Is there a gap in a four-state chain with the moves 02 ↔ 11 and 22 ↔ 31?

Each site of an infinite chain has the states |0⟩, |1⟩, |2⟩, |3⟩, and H = Σhᵢ, where hᵢ acts on 2 consecutive sites as P₁ + P₂, with orthogonal projectors on
P₁: 2|02⟩ + 3|11⟩
P₂: |22⟩ − 3|31⟩
Bound Δ, the infimum of the positive spectrum over all finite defects and domain walls between zero-energy states.

All bounds are rounded outwards (lower ones down, upper ones up). The percentage width comes from the printed bounds, as does the factor after “at least”, which is rounded down.

The moves conserve the count N(1) + 2N(2) + 3N(3). Up to period 3, the repeating patterns on which no term acts are 0, 3, 01, 03, 12, 23, 001, 003, 012, 013, 032, 033, 132 and 233.

Upper bounds. H maps a finite defect in such patterns only to other shapes and positions of it, and any positive level among these is at least Δ (z is the Bloch phase per step, tried at ±1). A search of thousands of defects for low levels gave these examples:
- …000 2 000… and …000 11 000… form a closed class, which stays in place. On it 13H = [[4,6], [6,9]]. Here there is 1 zero mode, and the next level is 1.
- …000 21 000…, …000 111 000… and …000 102 000… form a closed class, which stays in place. On it 13H = [[4,6,0], [6,18,6], [0,6,4]]. Here there is 1 zero mode, and the next level is 4/13.
- …0303 1 1212… and …3030 2 2121… form a closed class, which travels in steps of 2. On it 130H = [[207,−39+60z⁻¹], [−39+60z,53]]. At z = −1 the lowest level is (130 − 11√130)/130 ≤ 0.0352362.

On 3 sites, h₁+h₂ splits the strings on which it acts into connected classes:
002 011 (and 7 more with this spectrum): [[4,6], [6,9]]/13, eigenvalues 0, 1
021 102 111: [[4,0,6], [0,4,6], [6,6,18]]/13, eigenvalues 0, 4/13, 22/13
022 031 112: [[53,−39,60], [−39,117,0], [60,0,90]]/130, characteristic polynomial x(65x² − 130x + 63), eigenvalues 0, (65 − √130)/65, (65 + √130)/65
221 302 311: [[13,0,−39], [0,40,60], [−39,60,207]]/130, characteristic polynomial x(130x² − 260x + 49), eigenvalues 0, 0.211, 1.79
222 231 312: [[2,−3,−3], [−3,9,0], [−3,0,9]]/10, eigenvalues 0, 9/10, 11/10

A short certificate, checked exactly, is M = 0.135{h₁,h₂} + 0.357{h₂,h₃} + 0.508{h₃,h₄} + 0.3{h₁,h₃} + 0.7{h₂,h₄} + {h₁,h₄} + ΣᵢΣ_P aᵢ(P) Pᵢ ≥ 0, where h = ΣP:
projector | a₁, a₂, a₃, a₄ | 1 − Σa
P₁ | 0.06, 0.213, 0.367, 0.347 | 0.013
P₂ | 0.077, 0.287, 0.524, 0.099 | 0.013
The anticommutators have total weight 1 at each distance up to 3, as in H², and farther terms commute and have products ≥ 0. So the translates of M add up to at most H² − 0.013H, and Δ ≥ 0.013.

Lower bounds. Let εₘ be the least nonzero level of m consecutive terms with open ends. Terms more than 1 apart commute, so their products are ≥ 0, and ‖h‖ ≤ 1. Squaring the block and adding its translates, as Knabe did, then gives Δ ≥ (mεₘ − 1)/(m − 1), which no length below makes positive. More flexibly, a semidefinite program makes Σᵢⱼhᵢhⱼ/(m − |i − j|) − γΣhᵢ/m + Y⊗1 − 1⊗Y ≥ 0 on the block, where Y acts on the excited states of m − 1 terms, within each class of strings that they connect. Over all translates Y cancels and only distant products are missing, so H² ≥ γH and Δ ≥ γ.
m | largest matrix | εₘ ≥ | in the class of | unknowns in Y | γ | seconds
2 | 3 | 0.2106 | 221 | 2 | fails (≈ −0.38) | 0.02
3 | 5 | 0.1913 | 0221 | 20 | 0.0352361 | 0.2
4 | 8 | 0.1180 | 22121 | – | not run | 0.06
5 | 13 | 0.1098 | 022121 | – | not run | 0.2

What mattered at m = 3. Each version of that inequality is limited by a worst block state (uncertified), whose products at distance 0, 1, … add up to about the best γ, in units of its energy. With Y = 0 it has 25, 50, 25% of its energy on successive terms (averaged over degenerate states), whereas Y forces equal shares.
version | % of its energy in the leading parts of h | products by distance | γ
Y = 0 | P₁: 50, P₂: 50 | 1.000, −1.213, ≈0 | none
no products beyond distance 1 | P₁: 100 | 1.000, −1.385 | none
full | P₁: 50, P₂: 50 | 1.0000, −0.9648, ≈0 | 0.0352361

So 0.0352361 ≤ Δ ≤ 0.0352362, a width of under 0.001% of the upper bound. The level ε₅ exceeds Δ by a factor of at least 3.1.